Handy–Bessis bounds for the potential 2/r³ − 4/r + r³ (three dimensions, ℓ = 0)

A particle in three dimensions has H = ½p² + V(r), with V = 2/r³ − 4/r + r³ and ħ = m = 1. Its angular momentum is ℓ = 0. Bound the lowest level of this sector, E₀.

Bounds, including derived ones, are rounded outwards (lower ones down, upper ones up). Widths and widening factors come from the printed numbers.

The reduced radial function u obeys −0.5u″ + Uu = Eu, with U = V, and vanishes at the origin faster than any power. The lowest state has no node, so μₜ = ∫rᵗu dr are the moments of a positive measure. For a test function h, (H − E)h = R with
  R = −0.5h″ + (r³ − 4r⁻¹ + 2r⁻³ − E)h.
At E = E₀, ∫Ru dr = 0. Taking h = rᵗ for any integer t gives
  μₜ₊₃ − Eμₜ − 4μₜ₋₁ − 0.5t(t − 1)μₜ₋₂ + 2μₜ₋₃ = 0
With μ₀ = 1, in terms of E, μ₁, μ₋₁, μ₂, μ₋₂ and μ₃,
  μ₋₃ = 0.5E + 2μ₋₁ − 0.5μ₃
  μ₋₄ = 0.25E + μ₋₁ + 0.5Eμ₋₁ − 0.5μ₂ + 2μ₋₂ − 0.25μ₃
  μ₄ = 4 + Eμ₁ − 2μ₋₂
  μ₋₅ = 1.375E − 0.5μ₁ + 5.5μ₋₁ + 0.75Eμ₋₁ − 0.75μ₂ + 3μ₋₂ + 0.5Eμ₋₂ − 1.375μ₃

Their Hankel matrix must be positive, also when weighted by r. Where that fails, some h has R > 0, which the integral above forbids at E₀. At E = 0,
  h = 200r² − 1300r + 2570 − 1430r⁻¹ + 340r⁻² − 30r⁻³ + r⁻⁴
  h″ = 400 − 2860r⁻³ + 2040r⁻⁴ − 360r⁻⁵ + 20r⁻⁶
  R = 200r⁵ − 1300r⁴ + 2570r³ − 1430r² − 460r + 4970 − 9879r⁻¹ + 3120r⁻² + 5210r⁻³ − 3760r⁻⁴ + 856r⁻⁵ − 70r⁻⁶ + 2r⁻⁷
R is positive for r > 0, with minimum 7.2 at r ≈ 1.07. As h > 0 too, the local energy E + R/h exceeds E, and E₀ > 0 (Barta).
At E = 1,
  h = 100000r³ − 500000r² + 835000r − 519000 + 152600r⁻¹ − 20000r⁻² + 1000r⁻³ + r⁻⁵
  h″ = 600000r − 1000000 + 305200r⁻³ − 120000r⁻⁴ + 12000r⁻⁵ + 30r⁻⁷
  R = 100000r⁶ − 500000r⁵ + 835000r⁴ − 619000r³ + 252600r² + 845000r − 2120000 + 923400r⁻¹ + 1079601r⁻² − 1111600r⁻³ + 361200r⁻⁴ − 46001r⁻⁵ + 1996r⁻⁶ − 15r⁻⁷ + 2r⁻⁸
R is positive for r > 0, with minimum 970 at r ≈ 1.06. Also h > 0, so E₀ > 1.
The table has the best bounds found as more moments are used, each with an exactly checked h. Diagonalization guides the search for E. The interval's width is relative to the first excitation energy in this sector, E₁ − E₀ ≈ 5.15.

moments | matrix size | E₀ | width | seconds
r⁻⁴ to r² | 4 | ≥ −2.3 | — | 0.03
r⁻⁵ to r³ | 5 | ≥ −0.6 | — | 0.03
r⁻⁶ to r⁴ | 6 | ≥ −0.6 | — | 0.06
r⁻⁷ to r⁵ | 7 | ≥ 0.2 | — | 0.06
r⁻⁸ to r⁶ | 8 | [1.1, 11.6] | 2.0 | 0.09
r⁻⁹ to r⁷ | 9 | [1.1, 2.3] | 0.23 | 0.09
r⁻¹¹ to r⁹ | 11 | [1.67, 2.05] | 0.074 | 0.1
r⁻¹³ to r¹¹ | 13 | [1.695, 1.754] | 0.011 | 0.2
r⁻¹⁵ to r¹³ | 15 | [1.7295, 1.7368] | 0.0014 | 0.3
r⁻¹⁷ to r¹⁵ | 17 | [1.73246, 1.7336] | 2.2×10⁻⁴ | 0.4
r⁻²¹ to r¹⁹ | 21 | [1.732852, 1.732891] | 7.6×10⁻⁶ | 0.6

With moments from r⁻¹¹ to r⁹: leaving out the matrix weighted by r widens the interval to [1.40, 2.19], by a factor of 2.1.

Let E* be the lowest level for ℓ = 1. With test functions h,
  R = −0.5h″ + (r³ − 4r⁻¹ + r⁻² + 2r⁻³ − E)h
  μₜ₊₃ − Eμₜ − 4μₜ₋₁ − 0.5(t + 1)(t − 2)μₜ₋₂ + 2μₜ₋₃ = 0
  μ₋₃ = 0.5E + 2μ₋₁ − 0.5μ₋₂ − 0.5μ₃
  μ₋₄ = 0.5Eμ₋₁ − 0.5μ₂ + 2μ₋₂
  μ₄ = 4 + Eμ₁ − μ₋₁ − 2μ₋₂
At E = 1,
  h = 70r² − 430r + 852 − 550r⁻¹ + 160r⁻² − 20r⁻³ + r⁻⁴
  h″ = 140 − 1100r⁻³ + 960r⁻⁴ − 240r⁻⁵ + 20r⁻⁶
  R = 70r⁵ − 430r⁴ + 852r³ − 620r² + 310r + 848 − 3147r⁻¹ + 2032r⁻² + 1084r⁻³ − 1341r⁻⁴ + 416r⁻⁵ − 49r⁻⁶ + 2r⁻⁷
R is positive for r > 0, with minimum 1.3 at r ≈ 1.16. Also h > 0, so E* > 1.
Moments from r⁻²¹ to r¹⁹ put E* in [2.632448, 2.632507], and E* − E₀ in [0.899557, 0.899655].